Ground-state bootstrap of a soft mode with three components

On the whole of ℝ³, with ħ = 1, H = ½(p_x² + p_y² + p_z²) + V and
  V = −2(x² + y² + z²) + 0.25(x² + y² + z²)² + (x²y² + x²z² + y²z²) − 3(xy + yz + xz) − 0.5x.
Bound the ground energy E₀ on both sides.

Bounds, including derived ones, are rounded outwards (lower ones down, upper ones up). Widths, growth factors and percentages come from the printed numbers.

Expanded, V = 0.25x⁴ + 1.5x²y² + 1.5x²z² + 0.25y⁴ + 1.5y²z² + 0.25z⁴ − 2x² − 3xy − 3xz − 2y² − 3yz − 2z² − 0.5x. The ground state is invariant under (y, z) → (z, y). The partial derivatives of V are
  V_x = x³ + 3xy² + 3xz² − 4x − 3y − 3z − 0.5
  V_y = 3x²y + y³ + 3yz² − 3x − 4y − 3z
  V_z = 3x²z + 3y²z + z³ − 3x − 3y − 4z
Stationarity, ⟨[H, O]⟩ = 0, gives
  O = xp_x: ⟨p_x²⟩ = ⟨x⁴⟩ + 3⟨x²y²⟩ + 3⟨x²z²⟩ − 4⟨x²⟩ − 3⟨xy⟩ − 3⟨xz⟩ − 0.5⟨x⟩
  O = yp_y: ⟨p_y²⟩ = 3⟨x²y²⟩ + ⟨y⁴⟩ + 3⟨y²z²⟩ − 3⟨xy⟩ − 4⟨y²⟩ − 3⟨yz⟩
  O = p_x: ⟨x³⟩ + 3⟨xy²⟩ + 3⟨xz²⟩ − 4⟨x⟩ − 3⟨y⟩ − 3⟨z⟩ − 0.5 = 0
  O = p_y: 3⟨x²y⟩ + ⟨y³⟩ + 3⟨yz²⟩ − 3⟨x⟩ − 4⟨y⟩ − 3⟨z⟩ = 0
  O = xp_y − yp_x: 2⟨x³y⟩ − 2⟨xy³⟩ − 3⟨x²⟩ − 3⟨xz⟩ + 3⟨y²⟩ + 3⟨yz⟩ + 0.5⟨y⟩ = 0
So E₀ = ⟨ε⟩, with ε = 0.75x⁴ + 4.5x²y² + 4.5x²z² + 0.75y⁴ + 4.5y²z² + 0.75z⁴ − 4x² − 6xy − 6xz − 4y² − 6yz − 4z² − 0.75x.

Every state has ⟨O†O⟩ ≥ 0, and the ground state also has ⟨O†[H, O]⟩ ≥ 0, as O cannot lower its energy. For O = ∂_x + W, with a polynomial W, these are ⟨P⟩ ≥ 0 and ⟨N⟩ ≥ 0, where
  P = xV_x + W² − W_x, N = ½V_xx − 2WV_x + 0.5|∇W|², and likewise in the other variables.

From below:
  O = ∂_x − 0.9 + x − 0.5y − 0.5z + 0.1x² + 0.1xy + 0.1xz + 0.1y² + 0.1yz + 0.1z²: P₁ = 1.01x⁴ + 0.02x³y + 0.02x³z + 3.03x²y² + 0.04x²yz + 3.03x²z² + 0.02xy³ + 0.04xy²z + 0.04xyz² + 0.02xz³ + 0.01y⁴ + 0.02y³z + 0.03y²z² + 0.02yz³ + 0.01z⁴ + 0.2x³ + 0.1x²y + 0.1x²z + 0.1xy² + 0.1xz² − 0.1y³ − 0.2y²z − 0.2yz² − 0.1z³ − 3.18x² − 4.18xy − 4.18xz + 0.07y² + 0.32yz + 0.07z² − 2.5x + 0.8y + 0.8z − 0.19
  O = ∂_y − 0.6 − 0.5x + y − 0.5z + 0.3xy + 0.1xz + 0.1y² − 0.2yz + 0.1z²: P₂ = 3.09x²y² + 0.06x²yz + 0.01x²z² + 0.06xy³ − 0.1xy²z + 0.02xyz² + 0.02xz³ + 1.01y⁴ − 0.04y³z + 3.06y²z² − 0.04yz³ + 0.01z⁴ − 0.3x²y − 0.1x²z + 0.5xy² + 0.1xyz − 0.2xz² + 0.2y³ − 0.5y²z + 0.4yz² − 0.1z³ + 0.25x² − 4.36xy + 0.38xz − 3.12y² − 3.76yz + 0.13z² + 0.3x − 1.4y + 0.8z − 0.64
  O = ∂_z − 0.6 − 0.5x − 0.5y + z + 0.1xy + 0.3xz + 0.1y² − 0.2yz + 0.1z²: P₃ = 0.01x²y² + 0.06x²yz + 3.09x²z² + 0.02xy³ + 0.02xy²z − 0.1xyz² + 0.06xz³ + 0.01y⁴ − 0.04y³z + 3.06y²z² − 0.04yz³ + 1.01z⁴ − 0.1x²y − 0.3x²z − 0.2xy² + 0.1xyz + 0.5xz² − 0.1y³ + 0.4y²z − 0.5yz² + 0.2z³ + 0.25x² + 0.38xy − 4.36xz + 0.13y² − 3.76yz − 3.12z² + 0.3x + 0.8y − 1.4z − 0.64
  ε − 0.5P₁ − 0.5P₂ − 0.5P₃ = 0.245x⁴ − 0.01x³y − 0.01x³z + 1.435x²y² − 0.08x²yz + 1.435x²z² − 0.05xy³ + 0.02xy²z + 0.02xyz² − 0.05xz³ + 0.235y⁴ + 0.03y³z + 1.425y²z² + 0.03yz³ + 0.235z⁴ − 0.1x³ + 0.15x²y + 0.15x²z − 0.2xy² − 0.1xyz − 0.2xz² + 0.15y²z + 0.15yz² − 2.66x² − 1.92xy − 1.92xz − 2.54y² − 2.4yz − 2.54z² + 0.2x − 0.1y − 0.1z + 0.735
This is −9.5 plus a sum of squares, whose exact Gram matrix has size 10.
Hence E₀ ≥ −9.5.

From above:
  O = ∂_x + 1.2x − 0.2y − 0.2z: N₄ = −2.4x⁴ + 0.4x³y + 0.4x³z − 7.2x²y² − 7.2x²z² + 1.2xy³ + 1.2xy²z + 1.2xyz² + 1.2xz³ + 11.1x² + 5.6xy + 5.6xz + 0.3y² − 2.4yz + 0.3z² + 1.2x − 0.2y − 0.2z − 1.24
  O = ∂_y − 0.2x + 1.2y − 0.2z: N₅ = 1.2x³y − 7.2x²y² + 1.2x²yz + 0.4xy³ + 1.2xyz² − 2.4y⁴ + 0.4y³z − 7.2y²z² + 1.2yz³ + 0.3x² + 5.6xy − 2.4xz + 11.1y² + 5.6yz + 0.3z² − 1.24
  O = ∂_z − 0.2x − 0.2y + 1.2z: N₆ = 1.2x³z + 1.2x²yz − 7.2x²z² + 1.2xy²z + 0.4xz³ + 1.2y³z − 7.2y²z² + 0.4yz³ − 2.4z⁴ + 0.3x² − 2.4xy + 5.6xz + 0.3y² + 5.6yz + 11.1z² − 1.24
  −ε − 0.5N₄ − 0.5N₅ − 0.5N₆ − 0.1V_x = 0.45x⁴ − 0.8x³y − 0.8x³z + 2.7x²y² − 1.2x²yz + 2.7x²z² − 0.8xy³ − 1.2xy²z − 1.2xyz² − 0.8xz³ + 0.45y⁴ − 0.8y³z + 2.7y²z² − 0.8yz³ + 0.45z⁴ − 0.1x³ − 0.3xy² − 0.3xz² − 1.85x² + 1.6xy + 1.6xz − 1.85y² + 1.6yz − 1.85z² + 0.55x + 0.4y + 0.4z + 1.91
This is −1 plus a sum of squares, whose exact Gram matrix has size 10.
Hence E₀ ≤ 1.

Give weight 1 to x, y and z and weight 2 to each momentum. Both conditions, for all O up to a total weight, and stationarity, for products of two such O, form a semidefinite program in the moments. Its least and greatest ⟨H⟩ bound E₀, and its duals are checked exactly. The width between the bounds is relative to the zero-point energy, E₀ − min V ≈ 4.15.

constraints | free moments | lower | upper | width | seconds
⟨V⟩ with position moments only | 21 | −11.3409 | none | — | 0.02
weight 2, without ⟨O†[H, O]⟩ ≥ 0 | 18 | −9.22 | none | — | 0.02
weight 2 (13 operators) | 28 | −9.22 | −1.22 | 1.9 | 0.05
weight 3 (32 operators) | 78 | −7.270 | −2.14 | 1.2 | 0.3
weight 4 (71 operators) | 149 | −7.1953 | −5.23 | 0.47 | 5
weight 5 (140 operators) | 297 | −7.194271 | −6.08 | 0.27 | 56

Trial states give E₀ ≤ −6.89 (Hartree product) and E₀ ≤ −7.194249 (24 oscillator states a variable).

With constraints left out at weight 3, each bound's distance from the opposite end of the best interval, [−7.194271, −7.194249], grows by the factor in brackets:

restriction | lower | upper
momenta appear in no product | −7.70 (×6.7) | −1.54 (×1.1)
⟨O†O⟩ only without momenta | −10.33 (×41) | −1.78 (×1.1)
⟨O†[H, O]⟩ ≥ 0 only to weight 2, stationarity kept | −9.22 (×27) | −1.22 (×1.2)
⟨O†O⟩ only to weight 2 | −9.22 (×27) | −1.32 (×1.2)
no O of weight 3 acts on x | −7.87 (×8.9) | −1.63 (×1.1)

The same constraints bound other means. The further columns are uncertified.

mean of | certified at weight 3 | a loose optimum at weight 2, without ⟨O†[H, O]⟩ ≥ 0 | Hartree product state
x | [−1.1, 1.3] | 0.067 | 1.19
y | [−1.2, 1.1] | −0.020 | 1.07
x² | [0.6, 1.7] | 1.59 | 1.59
y² | [0.67, 1.53] | 1.58 | 1.31
xy | [0.34, 1.27] | 1.25 | 1.27
yz | [0.34, 1.27] | 1.24 | 1.14
x⁴ | [1.2, 4.2] | 4.23 | 3.54
p_x² | [0.60, 1.43] | 0.52 | 1.46

The covariance of x and y is in [−1.1, 2.9], which leaves its sign open. A Gaussian with variances 0.17, 0.17 and 0.17, centred at (1.2, 1.1, 1.1), gives E₀ ≤ −6.862, above the best upper bound by 8.0% of the zero-point energy. The harmonic approximation min V + ½Σω, with min V ≈ −11.3409 and ω ≈ 1.620, 2.046, 4.516, gives −7.2499, which is provably too low.